Levels of the one-dimensional well 1/(1 + x²)^(3/2), from integrals of the potential

On the whole line, H = −d²/dx² − g v(x), with v = 1/(1 + x²)^(3/2). Write its levels as −κ², with κ₁ > κ₂ > …. Bound κ₁ for g = 0.2, 0.6, 1.6, 3, 6 and 15, using only integrals of v and its derivatives. Relative errors are in brackets.

Bounds are rounded outwards (lower ones down, upper ones up). Percentages come from the printed numbers.

The Faddeev–Zakharov trace identities say that Σκ = I₁ + m₀, Σκ³ = I₃ − 3m₂, Σκ⁵ = I₅ + 5m₄ and Σκ⁷ = I₇ − 7m₆. The I are the Korteweg–de Vries integrals below, and mₙ = −∫₀^∞ kⁿ ln|t(k)| dk/π, where t is the transmission amplitude. Since |t| ≤ 1, the mₙ are moments of a positive measure, and dropping them gives bounds that alternate in direction.

Here v′ = −3x/(1 + x²)^(5/2) and v″ = 3(1 + 2x)(2x − 1)/(1 + x²)^(7/2). Over the whole line, and enclosed in interval arithmetic,
∫v = 2
∫v² = 3π/8 ≈ 1.1780972
∫v³ = 32/35 ≈ 0.91428571
∫v⁴ = 63π/256 ≈ 0.77312632
∫v′² = 45π/128 ≈ 1.104466167
∫vv′² = 256/385 ≈ 0.66493506
∫v″² = 1575π/1024 ≈ 4.8320395

I₁ = (1/4)∫gv ≈ 0.50000000g
I₃ = (3/16)∫g²v² ≈ 0.22089323g²
I₅ = (5/32)∫(g³v³ − g²v′²/2) ≈ 0.14285714g³ − 0.086286419g²
I₇ = (35/256)∫(g⁴v⁴ − 2g³vv′² + g²v″²/5) ≈ 0.10570086g⁴ − 0.18181818g³ + 0.13212608g²

For g ≤ 1.6 there is exactly one level: I₁ > 0 requires one, a wall at x = 0 removes at most one, and a validated node count finds none on either side of it. So κ₁ lies above I₁ and I₅^(1/5) (if I₅ > 0), and below I₃^(1/3) and I₇^(1/7). Cauchy–Schwarz does better: m₂² ≤ m₀m₄ raises the lower bound, and m₄² ≤ m₂m₆ lowers the upper one. Errors are measured from the middle of the node count's interval.
- g = 0.2: the four integrals are about 0.100000, 0.00883573, −0.00230860 and 0.00399962. So κ₁ is above 0.100 (39%), and below 0.207 (26%) and 0.455 (177%). Cauchy–Schwarz leaves 0.113 (31%) to 0.196 (19%), and node counting gives 0.1644 < κ₁ < 0.1645.
- g = 0.6: the four integrals are about 0.300000, 0.0795216, −0.000205969 and 0.0219915. So κ₁ is above 0.300 (25%), and below 0.431 (7.1%) and 0.580 (44%). Cauchy–Schwarz leaves 0.368 (8.6%) to 0.418 (3.8%), and node counting gives 0.4025 < κ₁ < 0.4026.
- g = 1.6: the four integrals are about 0.800000, 0.565487, 0.364250 and 0.286237. So κ₁ is above 0.800 (2.7%) and 0.8171 (0.66%), and below 0.8270 (0.55%) and 0.837 (1.8%). Cauchy–Schwarz leaves 0.8197 (0.34%) to 0.8238 (0.16%), and node counting gives 0.82249 < κ₁ < 0.82250.

With any number of levels, κ₁³ ≤ I₃, κ₁⁷ ≤ I₇ and κ₁² ≥ I₅/I₃. If κ₁³ has to exceed I₃/2, then κ₁⁵ + (I₃ − κ₁³)^(5/3) ≥ I₅ is stronger.
- g = 3: the four integrals are about 1.50000, 1.98804, 3.08057 and 4.84181. So κ₁ is below 1.2575 (0.41%) and 1.25274 (0.029%), and above 1.2448 (0.61%) and 1.25218 (0.016%). As I₁ exceeds the best upper bound, there are at least two levels. Node counting gives 1.252377 < κ₁ < 1.252378, and numerically κ ≈ 1.2524 and 0.28146, whose cubes make up 99.9% of I₃.
- g = 6: the four integrals are about 3.00000, 7.95216, 27.7508 and 102.472. So κ₁ is below 1.997 (3.1%) and 1.9375 (0.061%), and above 1.868 (3.5%) and 1.93612 (0.011%). As I₁ exceeds the best upper bound, there are at least two levels. Node counting gives 1.936327 < κ₁ < 1.936328, and numerically κ ≈ 1.93633, 0.880995 and 0.198721, whose cubes make up all but at most 0.01% of I₃.
- g = 15: the four integrals are about 7.50000, 49.7010, 462.728 and 4767.20. So κ₁ is below 3.68 (11%) and 3.354 (0.82%), and above 3.05 (8.3%) and 3.271 (1.7%). As I₁ exceeds twice the best upper bound, there are at least three levels. Node counting gives 3.3266 < κ₁ < 3.3267, and numerically κ ≈ 3.32669, 2.20468, 1.25809, 0.558444, 0.151385 and 0.00317523, whose cubes make up all but at most 0.01% of I₃.